The one-dimensional soft-Coulomb model of He–H–H

Four electrons on a continuous line repel by w(r) = 1/√(r² + 1), in atomic units. Fixed nuclei of charges 2, 1 and 1 at x = −3, −1 and 3 attract each with v(x) = −2/√((x + 3)² + 1) − 1/√((x + 1)² + 1) − 1/√((x − 3)² + 1). E is the lowest singlet. Nuclear repulsion is not included.

Bounds, including those on v and orbital energies, are rounded outwards (lower ones down, upper ones up). Gaps come from the printed numbers.

Cutting the line at ±15 with Neumann conditions can only lower E, and v ≥ −0.293 outside. With one, two, three or four electrons out there, their repulsion dropped and the rest bounded as below, the energy is at least −4.582 − 0.293 = −4.875, −3.692 − 2 × 0.293 = −4.278, −2.191 − 3 × 0.293 = −3.070 or −4 × 0.293 = −1.172. So a lower bound for |x| < 15 holds on the whole line, up to −4.875.

At the nuclei, v(−3) = −2 − 1/√5 − 1/√37 = −2.612, v(−1) = −2/√5 − 1 − 1/√17 = −2.137 and v(3) = −2/√37 − 1/√17 − 1 = −1.571. Inside the cuts, orbitals 1 to 5 have energies of at least −2.191, −1.620, −1.299, −1.070, −0.799. Dropping w gives E ≥ −2 × 2.191 − 2 × 1.620 = −7.622.

A preliminary trial state gives E ≤ −4.99. Bazley's inequality w ≥ P[P(w + c)⁻¹P]⁻¹P − c holds for any projection P and shift c > 0. If P keeps the orbital products with energy under the cutoff −4.99 + 6c, all others stay at or above −4.99, and a finite matrix gives the bound. Projected singly, the pairs in the orbitals (1,1,2,2), even or odd under exchange, would trade means for harmonic means:
pair | number | ⟨w⟩ | 1/⟨1/(w + 0.02)⟩ − 0.02
(1,1) even | 1 | 0.731 | 0.658
(1,2) odd | 3 | 0.557 − 0.107 ≈ 0.450 | 0.398
(1,2) even | 1 | 0.557 + 0.107 ≈ 0.664 | 0.558
(2,2) even | 1 | 0.563 | 0.432
First order is about −7.622 + 0.731 + 3 × 0.450 + 0.664 + 0.563 ≈ −4.314. The cutoff −4.87 keeps 190 singlets and gives −5.020. The best trial state's main configurations in the first eight orbitals have these uncertified weights.
orbitals | energy | in that matrix's lowest state | in the best trial state
(1,1,2,3) | −2 × 2.191 − 1.620 − 1.299 = −7.301 | 0.5981 | 0.5930
(1,1,2,4) | −2 × 2.191 − 1.620 − 1.070 = −7.072 | 0.1520 | 0.1495
(1,1,2,2) | −2 × 2.191 − 2 × 1.620 = −7.622 | 0.0930 | 0.0924
(1,1,3,3) | −2 × 2.191 − 2 × 1.299 = −6.980 | 0.0240 | 0.0258
(1,1,2,5) | −2 × 2.191 − 1.620 − 0.799 = −6.801 | 0.0226 | 0.0211
(1,2,3,4) | −2.191 − 1.620 − 1.299 − 1.070 = −6.180 | 0.0156 | 0.0173
(1,1,3,4) | −2 × 2.191 − 1.299 − 1.070 = −6.751 | 0.0142 | 0.0148
all others | – | 0.0805 | 0.0861

Rayleigh–Ritz with walls at ±15 gives upper bounds, and gaps are relative to w's effect, 2.62.
c | cutoff | Neumann states | lower | upper | gap | time
0.02 | −4.87 | 190 | −5.020 | −5.001 | 0.73% | 0.23 s
0.15 | −4.09 | 525 | −5.0104 | −5.0029 | 0.29% | 0.52 s
0.3 | −3.19 | 1407 | −5.0069 | −5.0037 | 0.12% | 2.3 s
So −5.0069 ≤ E ≤ −5.0037. Removing electrons in turn (the least spin is lowest, by Lieb–Mattis) leaves [He–H–H]⁺ in [−4.5799, −4.5780], costing 0.4238 to 0.4289, then [He–H–H]²⁺ in [−3.69139, −3.69138], costing 0.88661 to 0.88852, then [He–H–H]³⁺ in [−2.19080, −2.19079], costing 1.50058 to 1.50060.

Moving the three nuclei gives:
spacings | nuclear repulsion | that plus E
1, 3 | 2w(1) + w(3) + 2w(4) = 2.2155 | [−3.3662, −3.3597]
1.5, 3.5 | 2w(1.5) + w(3.5) + 2w(5) = 1.7764 | [−3.4966, −3.4907]
2, 4 | 2w(2) + w(4) + 2w(6) = 1.46576 | [−3.5412, −3.5379]
2.5, 4.5 | 2w(2.5) + w(4.5) + 2w(7) = 1.2426 | [−3.5585, −3.5511]
3.5, 5.5 | 2w(3.5) + w(5.5) + 2w(9) = 0.9492 | [−3.573, −3.561]
The total falls at each step outwards.